Ising chain, with J₁, J₂, J₃, K, L and h

An infinite chain has spins σ = ±1. The energy is the sum over i of w = J₁σᵢ₋₁σᵢ + J₂σᵢ₋₂σᵢ + J₃σᵢ₋₃σᵢ + Kσᵢ₋₃σᵢ₋₁σᵢ + Lσᵢ₋₄σᵢ₋₃σᵢ₋₁σᵢ − hσᵢ. Bound the least energy per site, E₀, over all sequences, for (J₁, J₂, J₃, K, L, h) = (3, 2, 1, −3, 1, 7), (2, −1, −1, 2, 2, 2) and (−4, 2, 2, 2, 1, 8).

A sequence is a walk v → v′ on 16 states, the last four symbols, and w(x) is the cost of appending x. For any function u, u(v′) − u(v) telescopes, so E₀ ≥ min [w + u(v′) − u(v)] over all steps. Any cycle's mean cost is an upper bound, and the best u reaches the minimum mean cycle.

For (3, 2, 1, −3, 1, 7), no step is cheaper than appending + to −−−−, so E₀ ≥ −3 − 2 − 1 − 3 − 1 − 7 = −17. Howard's policy iteration chooses one step p from each state, at first the cheapest. It keeps the best cycle, reroutes the states that miss it, and solves u(v) = w − (cycle mean) + u(v′) along p. The next round takes the steps of least w + u(v′). The table gives each round's p, after rerouting, and its u.

v | w(+) | w(−) | p₁ | u₁ | p₂ | u₂ | p₃ | u₃ | p₄ | u₄
++++ | −3 | 3 | + | 0 | + | 0 | + | 0 | − | 40/3
+++− | −5 | 5 | + | −6 | + | −6 | + | −6 | + | 20/3
++−+ | −7 | 7 | + | −4 | + | −4 | + | −4 | + | 8
++−− | −9 | 9 | + | −10 | + | −14 | + | −14 | + | 0
+−++ | −1 | 1 | + | 0 | + | 0 | + | 0 | − | 34/3
+−+− | −11 | 11 | + | −14 | + | −14 | + | −14 | + | −4/3
+−−+ | −5 | 5 | + | −4 | − | −8 | − | −8 | − | 16/3
+−−− | −15 | 15 | + | −14 | + | −22 | + | −22 | + | −8
−+++ | −5 | 5 | + | −2 | + | −2 | + | −2 | + | 12
−++− | −3 | 3 | + | −4 | + | −4 | − | −8 | − | 20/3
−+−+ | −9 | 9 | + | −6 | + | −6 | + | −6 | + | 6
−+−− | −7 | 7 | + | −8 | + | −12 | + | −12 | + | 2
−−++ | 1 | −1 | − | −2 | − | −2 | − | −6 | − | 28/3
−−+− | −13 | 13 | + | −16 | + | −16 | + | −16 | + | −10/3
−−−+ | −3 | 3 | + | −2 | − | −10 | − | −10 | − | 10/3
−−−− | −17 | 17 | + | −16 | + | −24 | + | −24 | + | −10

Gaps are relative to the full range of the energy per site, from the minimum to the maximum mean cycle, 62/3.
Round 1: repeating (+) gives E₀ ≤ −3. The worst step, −−−+ → −−+−, gives E₀ ≥ 3 − 16 + 2 = −11, a gap of 39%.
Round 2: repeating (+) gives E₀ ≤ −3. The worst step, −++− → ++−−, gives E₀ ≥ 3 − 14 + 4 = −7, a gap of 19%.
Round 3: repeating (+) gives E₀ ≤ −3. The worst step, +−++ → −++−, gives E₀ ≥ 1 − 8 = −7, a gap of 19%.
Round 4: repeating (+−++−−) gives E₀ ≤ −11/3. Take u = u₄. Then no excess Δ = w + u(v′) − u(v) + 11/3 is negative:

v | u | Δ(+) | Δ(−)
++++ | 40/3 | 2/3 | 0
+++− | 20/3 | 0 | 2
++−+ | 8 | 0 | 4/3
++−− | 0 | 0 | 14/3
+−++ | 34/3 | 10/3 | 0
+−+− | −4/3 | 0 | 18
+−−+ | 16/3 | 8/3 | 0
+−−− | −8 | 0 | 50/3
−+++ | 12 | 0 | 10/3
−++− | 20/3 | 2 | 0
−+−+ | 6 | 0 | 16/3
−+−− | 2 | 0 | 2/3
−−++ | 28/3 | 22/3 | 0
−−+− | −10/3 | 0 | 22
−−−+ | 10/3 | 20/3 | 0
−−−− | −10 | 0 | 62/3

Δ vanishes along −−+− → −+−+ → +−++ → −++− → ++−− → +−−+ → −−+−, which repeats (++−−+−), so E₀ = (J₃ + 2K − J₁ − J₂ − L)/3 = −11/3. No other cycle ties. A cheapest fault, …(++−−+−) ++−++−−+− (++−−+−)…, pays 2 on −++− → ++−+. Now vary K alone. As E₀ is concave, certificates at the crossings and limits (not shown) prove the whole table.

a ground state | E₀ | range
(+) | K | K ≤ −5
(++−−+−) | (2K − 5)/3 | −5 ≤ K ≤ −29/13
(++++−) | (−18 − K)/5 | −29/13 ≤ K ≤ 1/3
(+++−) | (−7 − K)/2 | 1/3 ≤ K ≤ 3
(+++−+−−) | −2 − K | K ≥ 3

For (2, −1, −1, 2, 2, 2), no step is cheaper than appending + to +++−, so E₀ ≥ −2 − 1 − 1 − 2 − 2 − 2 = −10.

v | w(+) | w(−) | p₁ | u₁
++++ | 2 | −2 | − | 0
+++− | −10 | 10 | + | −8/7
++−+ | 4 | −4 | − | 40/7
++−− | −8 | 8 | + | 4/7
+−++ | −4 | 4 | + | 2/7
+−+− | 0 | 0 | + | 46/7
+−−+ | −2 | 2 | + | 38/7
+−−− | 2 | −2 | − | 6
−+++ | −2 | 2 | + | 8/7
−++− | −6 | 6 | + | 20/7
−+−+ | 0 | 0 | + | 24/7
−+−− | −4 | 4 | + | 32/7
−−++ | 0 | 0 | + | 30/7
−−+− | −4 | 4 | + | 18/7
−−−+ | 2 | −2 | − | 26/7
−−−− | −2 | 2 | + | 34/7

Round 1: repeating (−+−++++) gives E₀ ≤ −22/7. Take u = u₁. Then no excess Δ = w + u(v′) − u(v) + 22/7 is negative:

v | u | Δ(+) | Δ(−)
++++ | 0 | 36/7 | 0
+++− | −8/7 | 0 | 104/7
++−+ | 40/7 | 12/7 | 0
++−− | 4/7 | 0 | 116/7
+−++ | 2/7 | 0 | 68/7
+−+− | 46/7 | 0 | 8/7
+−−+ | 38/7 | 0 | 16/7
+−−− | 6 | 20/7 | 0
−+++ | 8/7 | 0 | 20/7
−++− | 20/7 | 0 | 48/7
−+−+ | 24/7 | 0 | 44/7
−+−− | 32/7 | 0 | 60/7
−−++ | 30/7 | 0 | 12/7
−−+− | 18/7 | 0 | 64/7
−−−+ | 26/7 | 40/7 | 0
−−−− | 34/7 | 0 | 36/7

Δ vanishes along +−+− → −+−+ → +−++ → −+++ → ++++ → +++− → ++−+ → +−+−, which repeats (++++−+−), so E₀ = (3J₂ − J₁ − J₃ − K − 5L − 3h)/7 = −22/7. No other cycle ties. A cheapest fault, …(++++−+−) −++++−+− (++++−+−)…, pays 8/7 on +−+− → −+−−. Now vary L alone.

a ground state | E₀ | range
(+−) | L − 2 | L ≤ −1/4
(+++−+−−) | (−16 − L)/7 | −1/4 ≤ L ≤ 4/5
(++++−+−−) | (−4 − L)/2 | 4/5 ≤ L ≤ 4/3
(++++−+−) | (−12 − 5L)/7 | 4/3 ≤ L ≤ 29/6
(++++−+−−−−+−) | (−1 − 3L)/3 | L ≥ 29/6

For (−4, 2, 2, 2, 1, 8), no step is cheaper than appending + to +−−+, so E₀ ≥ −4 − 2 − 2 − 2 − 1 − 8 = −19.

v | w(+) | w(−) | p₁ | u₁ | p₂ | u₂
++++ | −5 | 5 | + | 0 | − | 0
+++− | −3 | 3 | + | −14 | − | −34/3
++−+ | −9 | 9 | + | −16 | + | −12
++−− | −7 | 7 | + | −26 | + | −62/3
+−++ | −15 | 15 | + | −12 | + | −28/3
+−+− | −1 | 1 | + | −14 | − | −34/3
+−−+ | −19 | 19 | + | −24 | + | −20
+−−− | −5 | 5 | + | −22 | + | −50/3
−+++ | −7 | 7 | + | −2 | + | −2/3
−++− | −1 | 1 | + | −12 | − | −40/3
−+−+ | −11 | 11 | + | −18 | + | −14
−+−− | −5 | 5 | + | −24 | + | −56/3
−−++ | −13 | 13 | + | −10 | + | −22/3
−−+− | −3 | 3 | + | −16 | + | −32/3
−−−+ | −17 | 17 | + | −22 | + | −18
−−−− | −7 | 7 | + | −24 | + | −56/3

Gaps are relative to the full range, 40/3.
Round 1: repeating (+) gives E₀ ≤ −5. The worst step, −++− → ++−−, gives E₀ ≥ 1 − 26 + 12 = −13, a gap of 60%.
Round 2: repeating (−−++++) gives E₀ ≤ −19/3. Take u = u₂. Then no excess Δ = w + u(v′) − u(v) + 19/3 is negative:

v | u | Δ(+) | Δ(−)
++++ | 0 | 4/3 | 0
+++− | −34/3 | 8/3 | 0
++−+ | −12 | 0 | 16
++−− | −62/3 | 0 | 52/3
+−++ | −28/3 | 0 | 52/3
+−+− | −34/3 | 8/3 | 0
+−−+ | −20 | 0 | 104/3
+−−− | −50/3 | 0 | 28/3
−+++ | −2/3 | 0 | 8/3
−++− | −40/3 | 20/3 | 0
−+−+ | −14 | 0 | 20
−+−− | −56/3 | 0 | 40/3
−−++ | −22/3 | 0 | 40/3
−−+− | −32/3 | 0 | 4/3
−−−+ | −18 | 0 | 92/3
−−−− | −56/3 | 0 | 40/3

Δ vanishes along ++−− → +−−+ → −−++ → −+++ → ++++ → +++− → ++−−, which repeats (++++−−), so E₀ = (J₁ − J₂ − J₃ − K − L − h)/3 = −19/3. No other cycle ties. A cheapest fault, …(++++−−) +++++−− (++++−−)…, pays 4/3 on ++++ → ++++. Now vary J₃ alone.

a ground state | E₀ | range
(+) | J₃ − 7 | J₃ ≤ 1
(++++−−) | (−17 − J₃)/3 | 1 ≤ J₃ ≤ 4
(+++−−) | (−23 − 3J₃)/5 | 4 ≤ J₃ ≤ 9
(+++−−−) | −1 − J₃ | J₃ ≥ 9